A donor with 53 nuclei, in a field

An electron spin 1/2 has H = 100 Sᶻ + Σ A S·I (model values, MHz) with 1 × ³¹P (I = 1/2, A = 50), 4 × ²⁹Si (I = 1/2, A = 6), 24 × ²⁹Si (I = 1/2, A = 5) and 24 × ²⁹Si (I = 1/2, A = 1). Bound the lowest energy E at M = Sᶻ + Σ Iᶻ = −11, 0 and 19.

Bounds are rounded outwards (lower ones down, upper ones up), and the pieces' minima and the coefficients in Hψ/ψ are rounded down. Gains and percentages come from the printed bounds.

A star of bonds has no sign problem, so by Perron–Frobenius each group's total spin K is maximal in the lowest state, K = (1/2, 2, 12, 12). Give each a piece A S·K + βSᶻ − μm, with m = Sᶻ + Kᶻ. These sum to H − μM if Σβ = 100 + 3μ, and then E ≥ μM + the sum of their minima. Their lower Breit–Rabi levels are −A/4 − μm − ½√(A²(K+½)² + 2Aβm + β²), or AK/2 ± β/2 − μm in the stretched states m = ±(K+½). With μ = 0, β = (88, 12, 0, 0) gives E ≥ −63.107 − 13.594 − 32.500 − 6.500 = −115.701 at every M.

Barta's bound is E ≥ min Hψ/ψ for any ψ > 0, with the off-diagonal elements made negative. View a group as 2K qubits with n up, and take ψ = Π zⁿ. To the diagonal energy, flip-flops add −Σ|A|z(2K − n)/2 with the electron up, and −Σ|A|n/(2z) with it down.

M = −11. The basis state Sᶻ = −1/2, Kᶻ = (1/2, 2, −1, −12) gives E ≤ −(100 + 50×1/2 + 6×2 − 5×1 − 1×12)/2 = −60. With μ = −1.4 the minima are:
  A = 50, β = 31, at m = 0: −12.5 − ½√(50² + 31²) ≥ −41.916
  A = 6, β = 8, at m = 1/2: −1.5 + 0.7 − ½√(15² + 48 + 8²) ≥ −9.979
  A = 5, β = 42, at m = −1/2: −1.25 − 0.7 − ½√(62.5² − 210 + 42²) ≥ −38.897
  A = 1, β = 14.8, at m = −23/2: −0.25 − 16.1 − ½√(12.5² − 340.4 + 14.8²) ≥ −19.304
So E ≥ −41.916 − 9.979 − 38.897 − 19.304 + 15.4 = −94.696. With z = (1.5, 1.5, 1, 0.11), Hψ/ψ is at least:
  electron up, Σn = 15: −121.32 + 62.5n₁ + 7.5n₂ + 5n₃ + 0.555n₄, least at (0, 0, 0, 15): −112.995
  electron down, Σn = 16: 4.5 − 41.667n₁ − 5n₂ − 5n₃ − 5.046n₄, least at (1, 0, 0, 15): −112.857
So E ≥ −112.995 by Barta. Diagonalizing 280 states certifies [−77.9054, −77.9053], with ⟨Kᶻ⟩ ≈ (0.35, 0.46, 0.29, −11.74).

M = 0. The basis state Sᶻ = −1/2, Kᶻ = (1/2, 2, 10, −12) gives E ≤ −(100 + 50×1/2 + 6×2 + 5×10 − 1×12)/2 = −87.5. With μ = −0.7 the minima are:
  A = 50, β = 54, at m = 0: −12.5 − ½√(50² + 54²) ≥ −49.297
  A = 6, β = 4, at m = 3/2: −1.5 + 1.05 − ½√(15² + 72 + 4²) ≥ −9.296
  A = 5, β = 21, at m = 13/2: −1.25 + 4.55 − ½√(62.5² + 1365 + 21²) ≥ −34.490
  A = 1, β = 18.9, at m = −17/2: −0.25 − 5.95 − ½√(12.5² − 321.3 + 18.9²) ≥ −13.132
So E ≥ −49.297 − 9.296 − 34.490 − 13.132 = −106.215. With z = (1.7, 1.7, 1.7, 1), Hψ/ψ is at least:
  electron up, Σn = 26: −181.4 + 67.5n₁ + 8.1n₂ + 6.75n₃ + n₄, least at (0, 0, 2, 24): −143.9
  electron down, Σn = 27: 4.5 − 39.706n₁ − 4.765n₂ − 3.971n₃ − n₄, least at (1, 4, 22, 0): −141.628
So E ≥ −143.9 by Barta. Diagonalizing 474 states certifies [−94.702, −94.701], with ⟨Kᶻ⟩ ≈ (0.46, 1.77, 10.07, −11.85).

M = 19. The basis state Sᶻ = −1/2, Kᶻ = (1/2, 2, 12, 5) gives E ≤ −(100 + 50×1/2 + 6×2 + 5×12 + 1×5)/2 = −101. With μ = −0.25 the minima are:
  A = 50, β = 74, at m = 0: −12.5 − ½√(50² + 74²) ≥ −57.155
  A = 6, β = 9, at m = 3/2: −1.5 + 0.375 − ½√(15² + 162 + 9²) ≥ −11.942
  A = 5, β = 7, at m = 23/2: −1.25 + 2.875 − ½√(62.5² + 805 + 7²) ≥ −32.873
  A = 1, β = 9.25, at m = 11/2: −0.25 + 1.375 − ½√(12.5² + 101.75 + 9.25²) ≥ −8.143
So E ≥ −57.155 − 11.942 − 32.873 − 8.143 − 4.75 = −114.863. With z = (3, 5, 6.2, 35), Hψ/ψ is at least:
  electron up, Σn = 45: −931.5 + 100n₁ + 18n₂ + 18n₃ + 18n₄, least at (0, 4, 24, 17): −121.5
  electron down, Σn = 46: 4.5 − 33.334n₁ − 3.6n₂ − 2.904n₃ − 0.515n₄, least at (1, 4, 24, 17): −121.685
So E ≥ −121.685 by Barta. Diagonalizing 120 states certifies [−105.707, −105.706], with ⟨Kᶻ⟩ ≈ (0.48, 1.98, 11.86, 5.16).

Each bound's distance from the upper end of E's enclosure, relative to that end's gain below the basis state. The last two bounds optimize a log ψ that is quadratic in the n's:
M | gain | pieces | Barta | quadratic, lower | quadratic, upper
−11 | 17.9053 | 94% | 196% | −78.43 (2.9%) | −77.9001 (0.029%)
0 | 7.201 | 160% | 683% | −96.27 (22%) | −94.688 (0.18%)
19 | 4.706 | 195% | 340% | −107.01 (28%) | −105.693 (0.28%)